Spin conditions in density-matrix bounds: PNO with P–N at 1.8 Å, (8e, 8o)

The model geometry is linear, with these bond lengths in Å: N–O 1.18; P–N 1.52. From there P–N is set to 1.8 Å, the pieces moving rigidly. H is the Coulomb Hamiltonian of 8 electrons in the 8 natural orbitals of a CASSCF/cc-pVDZ solution, averaged equally over ³A₁ and ¹A₁, with 11 inner orbitals (7 a₁, 2 b₁, 2 b₂) kept full. This finite model is defined by its integrals in double precision, and its lower bounds say nothing about the continuum.

Orbitals (C2v labels; main atomic weights):
1 (a₁): σ(N–O); O 2p 52%, N 2s 34%
2 (a₁): σ(P–N); N 2p 37%, P 3p 28%, N 2s 25%
3 (b₁), 4 (b₂): mixed π; P 3p 61%, N 2p 22%
5 (b₂), 6 (b₁): π*(N–O, P–N); N 2p 42%, P 3p 39%
7 (a₁): σ*(P–N); P 3p 58%, N 2s 24%
8 (a₁): σ*(N–O); N 2p 39%, O 2p 28%

The determinant Φ with occupations |22211000⟩ and unpaired spins up lies at −469.8642 hartree. E is H's lowest triplet eigenvalue, in millihartree (mEh) from there, and −E will be called the correlation energy. How much does each way of imposing the spin tighten the lower bound, and can the bounds order the triplet and the singlet of this H?

Energy bounds are rounded outwards (lower ones down, upper ones up), unless marked ≈. The gaps and percentages that follow come from the printed numbers.

⟨H⟩ is linear in the one- and two-electron density matrices (the moments), so its minimum under conditions that every state obeys is a lower bound, here certified in interval arithmetic. The minimizing moments are called the optimum. With annihilators a, occupations n = a†a and their total N, ⟨B†B⟩ ≥ 0 for any linear combination B of monomials aa (D), a†a† (Q) or a†a (G). For aaa (T1) or a†aa (T2), the three-electron terms cancel in ⟨B†B + BB†⟩ ≥ 0. T2′ is ⟨B†B + CC†⟩ ≥ 0, where C is of type a†aa and B adds single annihilators to it.

Full CI (584 ³A₁ functions) gives a state Ψ with the leading weights |22211000⟩ 0.444, |22120100⟩ 0.444, |22011200⟩ 0.038, |22102100⟩ 0.038, |21111110⟩ 0.013, |21220010⟩ 0.0031 and occupations 1.986, 1.963, 1.415, 1.415, 0.586, 0.586, 0.037, 0.014. With such a weight, Φ may lie well above the Hartree–Fock determinant, which would make relative gaps look smaller. Ψ proves E ≤ −111.772 and is numerically exact, so a lower bound's gap to that is its own slack. The lowest singlet (¹A₁, led by |22220000⟩ 0.818, |22202000⟩ 0.046) is at most −180.844, the lowest quintet (⁵A₁, led by |22111100⟩ 0.967, |21111110⟩ 0.0083) is at most −33.7 and the lowest septet (⁷A₁, led by |21111110⟩ 0.984, |21111101⟩ 0.0057) is at most 414.1.

With only ⟨X(N − 8)⟩ = 0, for X = 1 or a†a, every spin is admitted, so the singlet caps the bound at −180.844. ⟨X(S_z − 1)⟩ = 0 admits every S ≥ 1. ⟨S²⟩ = 2 on spin-averaged moments admits mixtures, such as 2/3 singlet and 1/3 quintet (2/3×0 + 1/3×6 = 2). Those trial states give 2/3×(−180.844) + 1/3×(−33.7) ≈ −131.8, which is below E and caps that bound. One can also fix ⟨S²⟩ together with any S_z of the triplet. In the top component, S_z = 1, which is Ψ's and has 5 ↑ and 3 ↓ electrons, ⟨S₋S₊⟩ = 2 − 1×2 = 0, so ⟨XS₊⟩ = 0 as well.

Lower bounds on E, with gaps over the correlation energy (– was not run):
imposed | moments | DQG | DQG+T1 | DQG+T1+T2′ | seconds | ⟨S²⟩ at DQG
no spin | 352 | −202.1 (81%) | −191.8 (72%) | −183.7 (64%) | 0.3/0.7/3.4 | 0.03
S², averaged | 352 | −165.1 (48%) | −146.7 (31%) | −139.6 (25%) | 0.3/0.7/3.0 | 2.00
S_z = 1 alone | 876 | −127.28 (14%) | −117.14 (4.8%) | – | 1.2/2.4 | 2.03
S², S_z = 0 | 876 | −165.1 (48%) | −146.2 (31%) | – | 1.3/2.5 | 2.00
S², S_z = 1, S₊ | 876 | −126.66 (13%) | −116.87 (4.6%) | −112.562 (0.71%) | 1.3/2.6/17 | 2.00

The top component closes 72% of the averaged DQG gap. In a true triplet, the projection theorem gives that component's n↑, n↓ = n/2 ± 1/2 ⟨s·S⟩ for an orbital with occupation n and spin s. At the DQG optima (uncertified):
orbital | n↑, n↓ in Ψ | top component | averaged n | averaged ⟨s·S⟩ | implied n↑, n↓
1 | 0.993, 0.992 | 0.991, 0.989 | 1.978 | 0.004 | 0.991, 0.987
2 | 0.984, 0.979 | 0.981, 0.974 | 1.946 | 0.017 | 0.982, 0.965
3 | 0.956, 0.458 | 0.955, 0.460 | 1.564 | 0.489 | 1.027, 0.538
4 | 0.956, 0.458 | 0.955, 0.460 | 1.564 | 0.489 | 1.027, 0.538
5 | 0.541, 0.044 | 0.540, 0.045 | 0.436 | 0.488 | 0.462, −0.026
6 | 0.541, 0.044 | 0.540, 0.045 | 0.436 | 0.488 | 0.462, −0.026
7 | 0.020, 0.016 | 0.027, 0.020 | 0.054 | 0.007 | 0.031, 0.024
8 | 0.007, 0.007 | 0.010, 0.009 | 0.021 | 0.018 | 0.020, 0.002
No triplet has n₃↑ = 1.027, n₄↑ = 1.027, n₅↓ = −0.026 or n₆↓ = −0.026.

With S_z = 1 alone, the DQG optimum breaks ⟨XS₊⟩ = 0 for X = a†₄↓a₄↑.
term of XS₊ | Ψ | that optimum
a†₁↑a†₄↓a₄↑a₁↓ | 0.000 | 0.000
a†₂↑a†₄↓a₄↑a₂↓ | −0.002 | −0.003
a†₃↑a†₄↓a₄↑a₃↓ | 0.003 | 0.003
n₄↓ − n₄↑n₄↓ | 0.004 | 0.005
a†₄↓a†₅↑a₅↓a₄↑ | −0.003 | −0.001
a†₄↓a†₆↑a₆↓a₄↑ | −0.003 | 0.000
a†₄↓a†₇↑a₇↓a₄↑ | 0.001 | 0.003
a†₄↓a†₈↑a₈↓a₄↑ | 0.000 | 0.000
sum | 0.000 | 0.007

Even in the top component, the DQG optimum violates T1, for example on orbitals 2 [σ(P–N)], 3 [mixed π], 6 [π*(N–O, P–N)] and 7 [σ*(P–N)]. Take B₁ = a₇↑a₆↑a₃↓ and B₂ = a₇↓a₇↑a₂↑ (braces are anticommutators).
rounded mean of | Ψ | DQG
{B₁†, B₁} = n₃↓n₆↑n₇↑ + (1−n₃↓)(1−n₆↑)(1−n₇↑) = 1 − n₃↓ − n₆↑ − n₇↑ + n₃↓n₆↑ + n₃↓n₇↑ + n₆↑n₇↑ | 0.0020 | 0.0022
{B₂†, B₂} = n₂↑n₇↑n₇↓ + (1−n₂↑)(1−n₇↑)(1−n₇↓) | 0.0032 | −0.0003
{B₁†, B₂} = −[n₇↑ + (1−n₇↑)]a†₃↓a†₆↑a₇↓a₂↑ = −a†₃↓a†₆↑a₇↓a₂↑ | −0.0009 | −0.0029
The last column's −0.0003 for B₂ is already impossible, and the cross term makes it worse. For B = B₁ + B₂, ⟨B†B + BB†⟩ = 0.0022 − 0.0003 − 2×0.0029 = −0.0039, against 0.0034 in Ψ. Alone, this 2×2 block gives E ≥ −126.63, closing 0.2% of the gap.

There too, the DQG optimum violates T2, for example on orbitals 2 [σ(P–N)], 3 [mixed π], 6 [π*(N–O, P–N)] and 7 [σ*(P–N)]. Take B₁ = a†₂↑a₃↓a₃↑ and B₂ = a†₇↑a₆↓a₃↑.
rounded mean of | Ψ | DQG
{B₁†, B₁} = (1−n₂↑)n₃↑n₃↓ + n₂↑(1−n₃↑)(1−n₃↓) = n₂↑ − n₂↑n₃↑ − n₂↑n₃↓ + n₃↑n₃↓ | 0.0429 | 0.0434
{B₂†, B₂} = n₃↑n₆↓(1−n₇↑) + (1−n₃↑)(1−n₆↓)n₇↑ | 0.0027 | 0.0001
{B₁†, B₂} = [n₃↑ + (1−n₃↑)]a†₃↓a†₇↑a₆↓a₂↑ = a†₃↓a†₇↑a₆↓a₂↑ | −0.0067 | −0.0094
In the last column the cross term's size exceeds the Cauchy–Schwarz limit √(0.0434×0.0001) = 0.0021. For B = B₁ + 3B₂, ⟨B†B + BB†⟩ = 0.0434 + 9×0.0001 − 6×0.0094 = −0.0121, against 0.0270 in Ψ. Alone, this 2×2 block gains next to nothing.

With averaged moments, the DQG optimum violates T1, for example on orbitals 3, 4 [mixed π] and 6 [π*(N–O, P–N)]. Take B₁ = a₆↑a₄↓a₃↑ and B₂ = a₆↓a₄↑a₃↑.
rounded mean of | averaged Ψ | DQG
{B₁†, B₁} = n₃↑n₄↓n₆↑ + (1−n₃↑)(1−n₄↓)(1−n₆↑) = 1 − n₃↑ − n₄↓ − n₆↑ + n₃↑n₄↓ + n₃↑n₆↑ + n₄↓n₆↑ | 0.167 | 0.050
{B₂†, B₂} = n₃↑n₄↑n₆↓ + (1−n₃↑)(1−n₄↑)(1−n₆↓) | 0.089 | 0.050
{B₁†, B₂} = [n₃↑ + (1−n₃↑)]a†₄↓a†₆↑a₆↓a₄↑ = a†₄↓a†₆↑a₆↓a₄↑ | −0.002 | 0.067
In the last column the cross term's size exceeds the Cauchy–Schwarz limit √(0.050×0.050) = 0.050. For B = B₁ − B₂, ⟨B†B + BB†⟩ = 0.050 + 0.050 − 2×0.067 = −0.034, against 0.260 in the averaged Ψ.

The singlet is bounded with averaged moments and ⟨S²⟩ = 0. With the top component's bounds and the two trial energies, that encloses its height above the triplet.
conditions | singlet ≥ | at least | at most
DQG | −201.4 | −201.4 − (−111.772) = −89.628 | −180.844 − (−126.66) = −54.184
DQG+T1 | −190.96 | −190.96 − (−111.772) = −79.188 | −180.844 − (−116.87) = −63.974
DQG+T1+T2′ | −183.64 | −183.64 − (−111.772) = −71.868 | −180.844 − (−112.562) = −68.282
DQG proves that the singlet is the lower of the two in these orbitals, and the last rung pins the splitting to a width of 3.586, or 5.2% of the trial energies' difference.